Quenched free energy of dimers bound cooperatively to a disordered chain

Dimers cover pairs of neighbouring sites of an infinite chain without overlapping. A step adds a site, with weight v if it is empty or u if a dimer starts there, times x if that dimer touches the one before. Steps are independently of type A with (u, v) = (4, 1) or B with (u, v) = (1, 4), equally likely, and x = 2 throughout. Bound γ = lim ⟨ln Z⟩/N = −βf per step.

Bounds are rounded outwards (lower ones down, upper ones up), and the gaps between them come from the printed numbers.

The state is the last site: empty, a dimer's start or its end. From the old state (row) to the new (column), the transfer matrices are A = [1 4 0; 0 0 1; 1 8 0] and B = [4 1 0; 0 0 1; 4 2 0].

By Jensen, averaging Z itself bounds γ from above: (1/2)A + (1/2)B = [5 5 0; 0 0 2; 5 10 0]/2 has the characteristic polynomial 4λ³ − 10λ² − 20λ + 25 and top eigenvalue 3.4268, so γ ≤ 1.2317. Multiplying each type's matrix by some c > 0 only adds ⟨ln c⟩ to γ, but can improve this annealed bound (Morita). Annealing shifts the types' frequencies to 0.418 and 0.582, and c = (4, 3) counters that. It gives [16 19 0; 0 0 7; 16 38 0]/2, with eigenvalue 11.7352, and subtracting (1/2) ln 4 + (1/2) ln 3 leaves γ ≤ 1.2202. Such weights on runs of 2, 3 and 4 steps give 1.21855, 1.218291 and 1.218259. From below, ln Z is convex in the entries' logarithms, so each entry may be replaced by its geometric mean: [2 2 0; 0 0 1; 2 4 0] has eigenvalue 2.9032, and γ ≥ 1.0658.

End the product of matrices with the column e = (2, 1, 3), which doesn't change γ. A step M after the k steps W multiplies Z by a weighted mean of the ratios of WMe's components to We's, whatever came earlier. So the mean logarithms of the least and greatest ratio bound γ.
k = 0: Ae = (6, 3, 10): 3 to 10/3; Be = (9, 3, 10): 3 to 9/2. So ln 3 ≤ γ ≤ (1/2) ln(10/3) + (1/2) ln(9/2), or 1.098 ≤ γ ≤ 1.355.
k = 1: AAe = (18, 10, 30): 3 to 10/3; ABe = (21, 10, 33): 33/10 to 7/2; BAe = (27, 10, 30): 3 to 10/3; BBe = (39, 10, 42): 10/3 to 13/3. So (1/2) ln 3 + (1/4) ln(33/10) + (1/4) ln(10/3) ≤ γ ≤ (1/2) ln(10/3) + (1/4) ln(7/2) + (1/4) ln(13/3), or 1.148 ≤ γ ≤ 1.282.
k = 2: AAAe = (58, 30, 98): 3 to 49/15; AABe = (61, 33, 101): 33/10 to 61/18; ABAe = (67, 30, 107): 3 to 107/33; ABBe = (79, 42, 119): 119/33 to 21/5; BAAe = (82, 30, 92): 3 to 46/15; BABe = (94, 33, 104): 33/10 to 94/27; BBAe = (118, 30, 128): 3 to 64/21; BBBe = (166, 42, 176): 88/21 to 166/39. So 1.187 ≤ γ ≤ 1.244.
k = 3: AAAAe = (178, 98, 298): 149/49 to 49/15; AAABe = (193, 101, 325): 325/98 to 101/30; AABAe = (187, 107, 307): 307/101 to 107/33; AABBe = (247, 119, 415): 119/33 to 415/101; ABAAe = (202, 92, 322): 322/107 to 46/15; ABABe = (226, 104, 358): 358/107 to 52/15; ABBAe = (238, 128, 358): 358/119 to 64/21; ABBBe = (334, 176, 502): 88/21 to 334/79; BAAAe = (262, 98, 292): 73/23 to 49/15; BAABe = (277, 101, 310): 101/30 to 277/82; BABAe = (298, 107, 328): 41/13 to 107/33; BABBe = (358, 119, 400): 119/33 to 50/13; BBAAe = (358, 92, 388): 97/32 to 46/15; BBABe = (409, 104, 442): 221/64 to 52/15; BBBAe = (502, 128, 532): 133/44 to 64/21; BBBBe = (706, 176, 748): 88/21 to 353/83. So 1.202 ≤ γ ≤ 1.235.

Gaps are relative to the plain annealed bound's excess over the last row's midpoint, 0.0135.
k | sequences | γ ≥ | γ ≤ | gap | time
3 | 16 | 1.202 | 1.235 | 244% | <0.01 s
4 | 32 | 1.208 | 1.227 | 141% | <0.01 s
5 | 64 | 1.213 | 1.224 | 81% | <0.01 s
6 | 128 | 1.2151 | 1.2210 | 44% | <0.01 s
7 | 256 | 1.2166 | 1.2200 | 25% | <0.01 s
8 | 512 | 1.2172 | 1.2192 | 15% | <0.01 s
10 | 2,048 | 1.21790 | 1.21853 | 4.7% | 0.01 s
12 | 8,192 | 1.21812 | 1.21833 | 1.6% | 0.05 s
14 | 32,768 | 1.218196 | 1.218262 | 0.49% | 0.2 s
16 | 131,072 | 1.218219 | 1.218241 | 0.16% | 0.8 s
18 | 524,288 | 1.2182267 | 1.2182336 | 0.051% | 3 s

The periodic chain AB = [4 1 4; 4 2 0; 4 1 8] grows at 1.1900 per step, below γ. Long pure stretches, with eigenvalues 3.1413 and 4.2491, give 1.2957, above γ.